Quantum Max Cut on a graph with 7 vertices and 14 edges

On 7 qubits, hᵢⱼ = (1 − SWAPᵢⱼ)/2 projects on a singlet. Bound the top eigenvalue λ of Σ hᵢⱼ over the 14 edges 1–2, 1–4, 2–3, 2–4, 2–5, 2–6, 2–7, 3–4, 3–6, 4–5, 4–6, 4–7, 5–6, 6–7.

Bounds are rounded outwards (lower ones down, upper ones up). Percentages come from the printed bounds, and the share of λ that the matching achieves is rounded down.

Any state's score bounds λ from below. A maximum cut, {1,3,5,7} | {2,4,6}, misses 2–4, 2–6, 4–6, and scores 11/2 as a product state. Singlets on the matching 2–7, 3–6, 4–5 leave 1/4 on the other edges, and score 3 + 11/4 = 5.75.

From above, a star of d edges has Σh ≤ (d+1)/2, so the positive parts of 2⟨h⟩ − 1 form a fractional matching. Its dual, yᵢ + yⱼ ≥ 1 with y = 1 on {2,4,6} (0 elsewhere), gives λ ≤ (14 + 3)/2 = 8.5.

Squares of Hermitian operators are nonnegative, and expand by h² = h and {hᵢⱼ, hᵢₖ} = (hᵢⱼ + hᵢₖ − hⱼₖ)/2. Images are under the 12 symmetries generated by (5 7), (3 5) and (2 4).
  (6 − 3h₁₂ − 2(h₂₃ + h₂₅ + h₂₇) − 4h₂₄ − h₂₆)² ≤ 36 − 10.5h₁₂ − 8(h₂₃ + h₂₅ + h₂₇) − 12h₂₄ − 4.5h₂₆ − 6h₁₄ − 4(h₃₄ + h₄₅ + h₄₇) − (h₃₆ + h₅₆ + h₆₇) − 2h₄₆ (non-edges dropped), weight 3, 2 images
  (8 − 4h₁₂ − 3(h₂₃ + h₂₅ + h₂₇) − 5h₂₄ − h₂₆)² ≤ 64 − 18h₁₂ − 15(h₂₃ + h₂₅ + h₂₇) − 20h₂₄ − 6h₂₆ − 10h₁₄ − 7.5(h₃₄ + h₄₅ + h₄₇) − 1.5(h₃₆ + h₅₆ + h₆₇) − 2.5h₄₆ (non-edges dropped), weight 4, 2 images
  (6 − 2(h₂₆ + h₄₆) − 3(h₃₆ + h₅₆ + h₆₇))² = 36 − 9(h₂₆ + h₄₆) − 12(h₃₆ + h₅₆ + h₆₇) − 3(h₂₃ + h₂₅ + h₂₇ + h₃₄ + h₄₅ + h₄₇) − 2h₂₄ − 4.5(h₃₅ + h₃₇ + h₅₇), weight 12
The weighted sum is ≥ 0, with constant 2×3×36 + 2×4×64 + 12×36 = 1160. Dropping non-edges, each coefficient of −h should reach 162:
  1–2, 1–4: 3×10.5 + 3×6 + 4×18 + 4×10 = 161.5, short by 0.5 each
  2–3, 2–5, 2–7, 3–4, 4–5, 4–7: 3×8 + 3×4 + 4×15 + 4×7.5 + 12×3 = 162
  2–4: 2×3×12 + 2×4×20 + 12×2 = 256
  2–6, 4–6: 3×4.5 + 3×2 + 4×6 + 4×2.5 + 12×9 = 161.5, short by 0.5 each
  3–6, 5–6, 6–7: 2×3×1 + 2×4×1.5 + 12×12 = 162
Since h ≤ 1, λ ≤ (1160 + 2)/162 < 7.1729.

Diagonalization certifies 6.99999 ≤ λ ≤ 7.00001. Measured from the lower end, the stars are 21% off and these squares 2.5%. At level k of a hierarchy, a semidefinite program finds the best sum of squares of degree-k polynomials in Paulis or swaps:
  Pauli level 1 (8 moments): λ ≤ 9.5001, 36% off
  swap level 1 (28 moments): λ ≤ 7.00001, <0.001% off
  Pauli level 2 (28 moments): λ ≤ 7.00001, <0.001% off
  swap level 2 (44 moments, 0.3 s): λ ≤ 7.00001, <0.001% off

Total spin 7/2 scores 0. For each lower total spin S, the top eigenvalue, and its bound from swap level 1 with ⟨hS²⟩ = S(S+1)⟨h⟩ imposed:
  S = 5/2, irrep [6,1], dimension 7 − 1 = 6: 3.5; bound 3.501
  S = 3/2, irrep [5,2], dimension 21 − 7 = 14: 6; bound 6.001
  S = 1/2, irrep [4,3], dimension 35 − 21 = 14: 7; bound 7.001
Only S = 1/2 has a bound reaching λ.

By the printed squares alone, the matching achieves 5.75/7.1729 ≥ 80.1% of λ.